The best order of 7 unequal inverse-square repellers in a linear harmonic trap

7 classical particles move on the x axis: 2 of kind A (charge q = 3, trap energy 1.5x²), 3 of kind B (charge q = 4, trap energy 2x²) and 2 of kind C (charge q = 9, trap energy 4.5x²). A pair at distance r adds qq′/r². Find the order in the ground state, and enclose its energy E₀.

Bounds, including the cost of other orders, are rounded outwards (lower ones down, upper ones up), and the closest rival's energy down and its slack up. Percentages come from the printed bounds.

Clusters first. Write each trap energy as kx²/2. The k total 36, so Lagrange's identity bounds the trap energy below by Σ_pairs kk′r²/72, and each pair can be minimized alone.
pair | number | energy | best r | minimum
AA | 1 | (1/8)r² + 9/r² | 2.913 | 2.1213
AB | 6 | (1/6)r² + 12/r² | 2.913 | 2.8284
AC | 4 | (3/8)r² + 27/r² | 2.913 | 6.3640
BB | 3 | (2/9)r² + 16/r² | 2.913 | 3.7712
BC | 6 | (1/2)r² + 36/r² | 2.913 | 8.4853
CC | 1 | (9/8)r² + 81/r² | 2.913 | 19.0919
So E₀ ≥ 125.86. The sum of a triple's three such pair energies has the minimum (certified as below) ABA 9.354 (×3), ACA 16.771 (×2), ABB 11.430 (×6), ACB 20.165 (×12), ACC 36.785 (×2), BBB 13.856 (×1), BCB 23.963 (×6), BCC 42.496 (×3). Each pair lies in 5 triples, and dividing the total by 5 gives E₀ ≥ 146.17. The 35 clusters of 4, divided by 10, give 165.97. The 21 clusters of 5, divided by 10, give 183.65.

In a fixed order each pair energy is convex in x′ − x, so it lies above its tangent at trial positions, a constant force 2qq′/r³. The particles then decouple. With G the net force on one from the others, minimizing kx²/2 − Gx gives E ≥ E_trial − Σ (kx − G)²/(2k) for that whole order. Take ABBCCBA at −4.38, −3.07, −1.85, −0.41, 1.35, 2.91, 4.25. For each later particle, a row gives the distance, the pair energy and the force on that particle.
A₁ | 1.31, 6.993, 10.676 | 2.53, 1.875, 1.482 | 3.97, 1.713, 0.863 | 5.73, 0.822, 0.287 | 7.29, 0.226, 0.062 | 8.63, 0.121, 0.028
B₂ | 1.22, 10.75, 17.623 | 2.66, 5.088, 3.825 | 4.42, 1.843, 0.834 | 5.98, 0.447, 0.15 | 7.32, 0.224, 0.061
B₃ | 1.44, 17.361, 24.113 | 3.2, 3.516, 2.197 | 4.76, 0.706, 0.297 | 6.1, 0.322, 0.106
C₄ | 1.76, 26.149, 29.715 | 3.32, 3.266, 1.968 | 4.66, 1.243, 0.534
C₅ | 1.56, 14.793, 18.965 | 2.9, 3.21, 2.214
B₆ | 1.34, 6.683, 9.975
particle | G | kx | slack
A₁ | −13.398 | −13.14 | 0.011
B₂ | −11.817 | −12.28 | 0.027
B₃ | −7.608 | −7.4 | 0.0054
C₄ | −3.416 | −3.69 | 0.0042
C₅ | 11.854 | 12.15 | 0.0049
B₆ | 11.467 | 11.64 | 0.0037
A₇ | 12.918 | 12.75 | 0.0047
The rows' pair energies sum to 11.75 + 18.352 + 21.905 + 30.658 + 18.003 + 6.683, and the trap adds 107.459. The minimum for ABBCCBA is therefore in [214.749, 214.811].

trial for ABBCCBA | lower | upper | gap/E₀
equal spacing 1.4 from −4.4, matched to the equilibrium | 102 | 222 | 56%
equilibrium rounded to 0.1 | 206.7 | 215.2 | 4.0%
equilibrium rounded to 0.01 | 214.749 | 214.811 | 0.029%
equilibrium rounded to 0.001 | 214.80725 | 214.80784 | 0.00027%
Measured from the final upper bound, the cluster bounds leave 41%, 32%, 23% and 15%.

The closest rival, AABCCBB, taken at −4.44, −3.22, −2.08, −0.62, 1.13, 2.65, 4.03, has the unbalanced forces 0.193, −0.537, 0.59, −0.246, −0.252, 0.274, −0.033, so it can't go below its energy less its slack, 215.608 − 0.115 = 215.493. Certifying all 108 orders (up to reflection) at their equilibria, in interval arithmetic, took 0.2 s. The table has the lowest 14 and the highest two.
rank | order | spacings | E, at least
1 | ABBCCBA | 1.32, 1.22, 1.44, 1.76, 1.56, 1.35 | 214.80781
2 | AABCCBB | 1.21, 1.15, 1.46, 1.75, 1.53, 1.38 | 215.604
3 | ABBCCAB | 1.32, 1.22, 1.44, 1.75, 1.45, 1.28 | 216.00
4 | ABCBCBA | 1.34, 1.55, 1.41, 1.41, 1.55, 1.34 | 216.01
5 | ABACCBB | 1.32, 1.12, 1.35, 1.75, 1.52, 1.38 | 216.21
6 | ABCCBAB | 1.35, 1.56, 1.75, 1.43, 1.12, 1.24 | 216.22
7 | AACCBBB | 1.24, 1.48, 1.76, 1.42, 1.19, 1.35 | 216.44
8 | ABCCABB | 1.35, 1.56, 1.75, 1.33, 1.10, 1.35 | 216.75
9 | AACBCBB | 1.24, 1.47, 1.41, 1.40, 1.51, 1.37 | 217.15
10 | ABCBCAB | 1.34, 1.55, 1.40, 1.40, 1.43, 1.27 | 217.23
11 | BABCCAB | 1.24, 1.12, 1.43, 1.75, 1.45, 1.27 | 217.42
12 | ABCACBB | 1.34, 1.54, 1.31, 1.31, 1.51, 1.37 | 217.53
13 | BAACCBB | 1.24, 1.03, 1.34, 1.74, 1.52, 1.38 | 217.68
14 | BACCABB | 1.27, 1.44, 1.75, 1.33, 1.10, 1.35 | 217.94
107 | CBABABC | 1.45, 0.99, 0.96, 0.96, 0.99, 1.45 | 243.93
108 | CBAABBC | 1.45, 0.98, 0.88, 0.95, 1.07, 1.46 | 244.17
The first equilibrium's energy is at most 214.80782. So 214.80781 ≤ E₀ ≤ 214.80782, and the ground state is ABBCCBA. Any inequivalent order costs at least 0.79 more, about 0.37% of E₀.